Symmetry sectors of hard-core bosons on a bow tie

The bonds ⟨ij⟩ are 1–2, 1–3, 2–3, 3–4, 3–5, 4–5. N bosons, at most one to a site, have H = Σ [V nᵢnⱼ + t(bᵢ†bⱼ + bⱼ†bᵢ)]. Enclose the lowest eigenvalue E₀, and find its symmetry, for
  (a) N = 2; t = 1; V = 3 on 1–2, 4–5 and 1 elsewhere
  (b) N = 2; t = 2; V = −1
  (c) N = 2; t = 1; V = 3 on 1–2, 4–5 and −1 elsewhere

The distance from E₀ to the levels of any other sector is rounded down.

(a) Split the 10 states by their signs under the site swap (1 2)(4 5) and the site swap (1 4)(2 5). In a sector, the amplitudes of a few configurations fix the rest, and each row below gives Hψ at one of them.

Sector (+ +), on 11000, 10100, 10010, 10001: [[3, 2, 0, 0], [1, 2, 1, 1], [0, 2, 0, 2], [0, 2, 2, 0]]. Its characteristic polynomial is x⁴ − 5x³ − 4x² + 24x + 8 = (x + 2)(x³ − 7x² + 10x + 4). At x = −1 − u, x³ − 7x² + 10x + 4 is −(u³ + 10u² + 27u + 14), which has no zero for u ≥ 0. The lowest root is −2.

Sector (+ −), on 11000, 10100: [[3, 2], [1, 2]]. Each diagonal entry, less the sizes of the rest of its row, gives the start of a Gershgorin disc: 1, 1. So no level is below 1.

Sector (− +), on 10100, 10010: [[0, 1], [2, 0]]. Its polynomial is x² − 2. The lowest root is −√2 ≈ −1.4142.

Sector (− −), on 10100, 10001: [[0, 1], [2, 0]]. Its polynomial is that of (− +).

So E₀ = −2, in sector (+ +). Every level of the other sectors is at least 0.58 higher.

(b) Split the 10 states by their signs under the site swap (1 2)(4 5) and the site swap (1 4)(2 5).

Sector (+ +), on 11000, 10100, 10010, 10001: [[−1, 4, 0, 0], [2, 1, 2, 2], [0, 4, 0, 4], [0, 4, 4, 0]]. Its polynomial is x⁴ − 41x² − 80x + 80 = (x + 4)(x³ − 4x² − 25x + 20). At x = −4 − u, x³ − 4x² − 25x + 20 is −(u³ + 16u² + 55u + 8). The lowest root is −4.

Sector (+ −), on 11000, 10100: [[−1, 4], [2, 1]]. Its polynomial is x² − 9 = (x − 3)(x + 3). The lowest root is −3.

Sector (− +), on 10100, 10010: [[−3, 2], [4, 0]]. Its polynomial is x² + 3x − 8. The lowest root is −3/2 − √41/2 ≈ −4.7016.

Sector (− −), on 10100, 10001: [[−3, 2], [4, 0]]. Its polynomial is that of (− +).

So E₀ = −3/2 − √41/2 ≈ −4.7016, in sectors (− +) and (− −). Every level of the other sectors is at least 0.70 higher. A bound from the fully symmetric sector alone would have been false.

(c) Split the 10 states by their signs under the site swap (1 2)(4 5) and the site swap (1 4)(2 5).

Sector (+ +), on 11000, 10100, 10010, 10001: [[3, 2, 0, 0], [1, 0, 1, 1], [0, 2, 0, 2], [0, 2, 2, 0]]. Its polynomial is x⁴ − 3x³ − 10x² + 16x + 32 = (x − 4)(x + 2)(x² − x − 4). The factor x² − x − 4 first vanishes at 1/2 − √17/2 ≈ −1.56. The lowest root is −2.

Sector (+ −), on 11000, 10100: [[3, 2], [1, 0]]. Gershgorin's discs start at 1, −1. So no level is below −1.

Sector (− +), on 10100, 10010: [[−2, 1], [2, 0]]. Its polynomial is x² + 2x − 2. The lowest root is −1 − √3 ≈ −2.7321.

Sector (− −), on 10100, 10001: [[−2, 1], [2, 0]]. Its polynomial is that of (− +).

So E₀ = −1 − √3 ≈ −2.7321, in sectors (− +) and (− −). Every level of the other sectors is at least 0.73 higher. A bound from the fully symmetric sector alone would have been false.